A Landau-level droplet of twelve bosons at L = 40 with V₀, V₂ and V₄ repulsion: bounds from smaller clusters

Twelve bosons in the plane are restricted to one Landau level, with orbitals of angular momentum 0, 1, 2, … and total angular momentum L = 40, which leaves 23,334 states. A pair of relative angular momentum m (even) has the energy V_m = 1 at m = 0, 0.5 at m = 2, 0.25 at m = 4 and 0 beyond. Bound the least interaction energy E.

Bounds are rounded outwards (lower ones down, upper ones up), the certificate's constant down, and the first term of each S(x) up. Gaps come from the printed numbers.

The energy is Σ V_m n_m, where n_m ≥ 0 is the mean number of pairs with that m, so conditions on the n_m bound it from below. The m of the 66 pairs sum to 12/2 times the part of L that isn't in the centre of mass, so Σ m n_m ≤ 12·40/2 = 240, a mean m ≤ 40/11. The optimum, on the convex hull of V_m, is n₂ = 39 and n₆ = 27, with V₂ = 0.5 and V₆ = 0, so E ≥ 39·0.5 + 27·0 → 19.50.

The guiding-centre structure factor at wave number √x is a mean square. Averaged over directions, that says S(x) = 6 exp(x/2) + Σ n_m L_m(x) ≥ 0, with Laguerre's L_m. With the first term rounded up, that optimum has S(1) ≈ 9.9 + 39·(−0.500) + 27·(−0.257) ≈ −16.5. Imposing it at 19 points up to x = 5 gives 22.56, at n₀ ≈ 12.27, n₂ ≈ 20.59 and n₆ ≈ 33.14 (rounded afterwards). The rounded certificate is V_m ≥ 0.7884 − 0.115 m + 0.211 L_m(0.8) for m = 0, 2, …, 40, so E ≥ 66·0.7884 − 0.115·240 − 0.211·8.96 ≥ 22.54. The unrounded certificate, which isn't printed, proves the stronger 22.56.

Clusters give another bound. Let e_k(M) be the least energy of k particles with angular momentum M. Any k of the twelve have the same energy per pair as the whole, and a mean internal M ≤ 40(k − 1)/11, so the lower convex hull of e_k over all M ≤ 40 bounds that energy. Only M near the mean are listed, but the hull also takes in the others, bounded by diagonalization or by the hull for k − 1.
k = 3, mean M ≤ 80/11: for M = 3 to 12, e₃ ≥ 1.875, 1.7812, 1.5468, 1.125, 1.1249, 0.8437, 0.5856, 0.5856, 0.5833, 0.2267. The hull rests on M = 6 and 9, so E ≥ (66/3)·[(19/33)·1.125 + (14/33)·0.5856] ≥ 19.71.
k = 4, mean M ≤ 120/11: for M = 6 to 15, e₄ ≥ 3.3454, 3.0937, 2.683, 2.4776, 2.3307, 2.0061, 1.669, 1.669, 1.4866, 1.2941. The hull rests on M = 8 and 12, so E ≥ (66/6)·[(3/11)·2.683 + (8/11)·1.669] ≥ 21.40.
k = 5, mean M ≤ 160/11: for M = 10 to 19, e₅ ≥ 4.8575, 4.608, 4.1431, 3.9906, 3.6121, 3.2369, 3.2259, 3.0476, 2.6609, 2.6041. The hull rests on M = 12 and 15, so E ≥ (66/10)·[(5/33)·4.1431 + (28/33)·3.2369] ≥ 22.26.

From above, the best single configuration, in the orbitals 3¹¹ 7¹ (exponents are occupations), has n₀, n₂, …, n₁₄ ≈ 19.77, 10.83, 12.72, 19.59, 0.52, 2.58, 0, 0 and, from all its unrounded n_m, E ≤ 28.36. Diagonalization gives 15.22, 13.64, 12.04, 20.65, 2.11, 2.10, 0.20, 0.02 and E ≤ 25.06.
bound | largest matrix | E ≥ | gap/25.06 | time
pairs | 1 | 19.50 | 22% | –
pairs and S(x) | 1 | 22.56 | 10% | 40 ms
k = 3 | 19 | 19.71 | 21% | 10 ms
k = 4 | 54 | 21.40 | 15% | 10 ms
k = 5 | 333 | 22.26 | 11% | 70 ms

For L = 37 to 42, the best of these methods, rerun at each L (reaching k = 6, 6, 6, 5, 5 and 5, with clusters capped at 1,600 states), put E in [24.91, 26.79], [24.19, 26.23], [23.47, 25.46], [22.56, 25.06], [21.92, 24.68], [21.31, 24.10].